Order of two Bloch levels at M in a hexagonal lattice with space group P622

A particle in the infinite continuum has H = −∇² + V, with

V = 0.2 C₁ + 0.3 C₂ + 0.05 C₃
C₁ = cos x + cos y + cos(x − y)
C₂ = cos z
C₃ = [cos(3x − 2y) − cos(3x − y) − cos(2x − 3y) + cos(2x + y) + cos(x − 3y) − cos(x + 2y)] sin z

The coordinates are the phases bᵢ·r of the cell's reciprocal basis, so ∇² = ∂x² + ∂x∂y + ∂y² + 1.5∂z², with energies in units of ħ²b₁²/2m. Reciprocal vectors G = (h, j, l) have integer entries, and |G|² = h² + hj + j² + 1.5l².

At Bloch vector k = (1/2, 0, 0), sector A is odd under (x, y, z) → (−x, −x + y, −z) and (−x, −y, z). Sector B is even under (−x, −x + y, −z) and (−x, −y, z). Bound their lowest levels, E_A and E_B, and Δ = E_B − E_A.

Bounds are rounded outwards (lower ones down, upper ones up), and each term in a sum's upper bound is rounded up. Percentages and bounds on Δ come from the printed numbers.

Term by term V ≥ −(0.2×3 + 0.3×1 + 0.05×6) = −1.2, and subdividing the cell proves V ≥ v = −0.601.

Sector A has symmetrized waves of kinetic energy 0.25, 1.75, 1.75, …, of which ten are needed.

function | kinetic energy t | mean square
f₁ = sin(x/2) | 0.25 | 1/2
f₂ = sin(3x/2 − y) + sin(x/2 + y) | 1.75 | 1
f₃ = sin(x/2) cos z | 1.75 | 1/4
f₄ = sin(3x/2) | 2.25 | 1/2
f₅ = sin(5x/2 − y) sin z − sin(3x/2 + y) sin z | 6.25 | 1/2
f₆ = sin(5x/2 − 2y) sin z − sin(x/2 + 2y) sin z | 6.75 | 1/2
f₇ = sin(3x/2 − 3y) sin z | 8.25 | 1/4
f₈ = sin(5x/2 − 3y) sin z + sin(x/2 − 3y) sin z | 9.25 | 1/2
f₉ = sin(7x/2 − 2y) sin z − sin(3x/2 + 2y) sin z | 10.75 | 1/2
f₁₀ = sin(7x/2 − y) sin z − sin(5x/2 + y) sin z | 11.25 | 1/2

C₁f₁ = −(1/2) f₁ + (1/2) f₂ + (1/2) f₄
C₂f₁ = f₃
C₃f₁ = (1/2) f₅ − (1/2) f₆ + f₇ − (1/2) f₈ + (1/2) f₉ − (1/2) f₁₀
Vf₁ = −0.1 f₁ + 0.1 f₂ + 0.3 f₃ + 0.1 f₄ + 0.025 f₅ − 0.025 f₆ + 0.05 f₇ − 0.025 f₈ + 0.025 f₉ − 0.025 f₁₀

So f₁ has energy θ = 0.25 − 0.1 = 0.15, and squared couplings (after normalization) w₂ = 0.1²×2 = 0.02, w₃ = 0.3²/2 = 0.045, w₄ = 0.1² = 0.01, w₅ = 0.025² = 0.000625, w₆ = 0.025² = 0.000625, w₇ = 0.05²/2 = 0.00125, w₈ = 0.025² = 0.000625, w₉ = 0.025² = 0.000625 and w₁₀ = 0.025² = 0.000625. W = V − v is nonnegative with mean 0.501 in f₁, so Cauchy–Schwarz gives W ≥ |Wf₁⟩⟨Wf₁|/⟨f₁, Wf₁⟩ (Aronszajn). This rank-one term lifts the lowest level of −∇² + v from −0.351 to at least E, for any E between that and the next level, 1.149, at which Σ w/(t + v − E) ≤ 0.501²/(E + 0.351) − 0.501. At E = 0.089 the left side is 0.065/1.06 + 0.01/1.56 + 0.000625/5.56 + 0.000625/6.06 + 0.00125/7.56 + 0.000625/8.56 + 0.000625/10.06 + 0.000625/10.56 ≤ 0.0614 + 0.0065 + 0.0002 + 0.0002 + 0.0002 + 0.0001 + 0.0001 + 0.0001 = 0.0688 and the right is at least 0.0694, so E_A ≥ 0.089. V averages −0.1 in f₃, so f₁ + u f₃ has energy (0.15 + 0.3 u + 0.825 u²)/(1 + 0.5 u²), and u = −0.2 gives E_A ≤ 0.121.

Sector B starts at t = 0.25, 0.75, 1.75, …, of which ten are needed.

function | t | mean square
g₁ = cos(x/2) | 0.25 | 1/2
g₂ = cos(x/2 − y) | 0.75 | 1/2
g₃ = cos(3x/2 − y) + cos(x/2 + y) | 1.75 | 1
g₄ = cos(x/2) cos z | 1.75 | 1/4
g₅ = cos(3x/2) | 2.25 | 1/2
g₆ = cos(5x/2 − y) sin z − cos(3x/2 + y) sin z | 6.25 | 1/2
g₇ = cos(5x/2 − 2y) sin z − cos(x/2 + 2y) sin z | 6.75 | 1/2
g₈ = cos(5x/2 − 3y) sin z − cos(x/2 − 3y) sin z | 9.25 | 1/2
g₉ = cos(7x/2 − 2y) sin z − cos(3x/2 + 2y) sin z | 10.75 | 1/2
g₁₀ = cos(7x/2 − y) sin z − cos(5x/2 + y) sin z | 11.25 | 1/2

C₁g₁ = (1/2) g₁ + g₂ + (1/2) g₃ + (1/2) g₅
C₂g₁ = g₄
C₃g₁ = −(1/2) g₆ + (1/2) g₇ − (1/2) g₈ + (1/2) g₉ − (1/2) g₁₀
Vg₁ = 0.1 g₁ + 0.2 g₂ + 0.1 g₃ + 0.3 g₄ + 0.1 g₅ − 0.025 g₆ + 0.025 g₇ − 0.025 g₈ + 0.025 g₉ − 0.025 g₁₀

Here θ = 0.25 + 0.1 = 0.35, and w₂ = 0.2² = 0.04, w₃ = 0.1²×2 = 0.02, w₄ = 0.3²/2 = 0.045, w₅ = 0.1² = 0.01, w₆ = 0.025² = 0.000625, w₇ = 0.025² = 0.000625, w₈ = 0.025² = 0.000625, w₉ = 0.025² = 0.000625 and w₁₀ = 0.025² = 0.000625. Now W has mean 0.701, and E = 0.05 lies between −0.351 and 0.149. The sum is 0.04/0.099 + 0.065/1.099 + 0.01/1.599 + 0.000625/5.599 + 0.000625/6.099 + 0.000625/8.599 + 0.000625/10.099 + 0.000625/10.599 ≤ 0.405 + 0.060 + 0.007 + 0.001 + 0.001 + 0.001 + 0.001 + 0.001 = 0.477, against 0.701²/0.401 − 0.701 ≥ 0.524, so E_B ≥ 0.05. V averages 0 in g₂, so g₁ + u g₂ has energy (0.35 + 0.4 u + 0.75 u²)/(1 + u²), and u = −0.41 gives E_B ≤ 0.27.

So far −0.071 ≤ Δ ≤ 0.181, which leaves the order open. Now let P project on a sector's n functions of least kinetic energy, listed above or not. Ritz's upper bound ignores the rest. Schur's lower bound keeps the couplings to them, but lowers V to −0.601 among them. Aronszajn's lowers W = V + 0.601 ≥ 0 to WP(PWP)⁻¹PW, and also bounds the second level, which Temple's inequality needs.

sector | n | Ritz (upper) | Schur | Aronszajn | Temple | (upper − best lower)/splitting | time
A | 1 | 0.150 | 0.082 | 0.089 | 0.070 | 49% | 4 ms
A | 3 | 0.1087 | 0.1024 | 0.1025 | 0.0989 | 5.0% | 4 ms
A | 8 | 0.10465 | 0.10379 | 0.10380 | 0.10111 | 0.68% | 4 ms
A | 20 | 0.10421 | 0.10385 | 0.10385 | 0.10219 | 0.29% | 6 ms
A | 46 | 0.1038731 | 0.1038691 | 0.1038692 | 0.1038391 | 0.0031% | 12 ms
A | 103 | 0.10386934 | 0.10386932 | 0.10386932 | 0.10386915 | 1.6×10⁻⁵% | 34 ms
B | 1 | 0.35 | 0.00 | 0.05 | −1.59 | 241% | 4 ms
B | 4 | 0.239 | 0.224 | 0.225 | 0.189 | 11% | 3 ms
B | 9 | 0.22906 | 0.22820 | 0.22822 | 0.21931 | 0.68% | 3 ms
B | 22 | 0.22853 | 0.22827 | 0.22827 | 0.22401 | 0.21% | 5 ms
B | 49 | 0.2282956 | 0.2282873 | 0.2282873 | 0.2280902 | 0.0067% | 13 ms
B | 112 | 0.22828765 | 0.22828763 | 0.22828763 | 0.22828731 | 1.6×10⁻⁵% | 37 ms

Hence 0.12441829 ≤ Δ ≤ 0.12441833, and A is lower. Among all the levels at this k (uncertified), E_A is band 1 and E_B is band 2.

First-order perturbation theory gives Δ = 0.2. Second order gives 0.15 − 0.065/1.5 − 0.01/2 − 0.000625/6 − 0.000625/6.5 − 0.00125/8 − 0.000625/9 − 0.000625/10.5 − 0.000625/11 ≈ 0.1011 for A, which is provably too low, by about 2.2% of |Δ|. For B it gives 0.35 − 0.04/0.5 − 0.065/1.5 − 0.01/2 − 0.000625/6 − 0.000625/6.5 − 0.000625/9 − 0.000625/10.5 − 0.000625/11 ≈ 0.2213, which is provably too low, by about 5.6% of |Δ|.

Against E_A ≈ 0.1038693, at n = 8 the Ritz value, 0.1046460, is 0.0007767 too high and the Schur bound, 0.1037924, is 0.0000769 too low. The omitted part of the state has mean kinetic energy 6.4 and mean potential −0.06 (uncertified), where the bound assumes −0.601. Giving every omitted function the least of their kinetic energies, 3.75, makes the Schur bound 0.1028418, which multiplies its error by 13. Using the floor −1.2 instead makes the Schur bound 0.1036853, which multiplies its error by 2.4.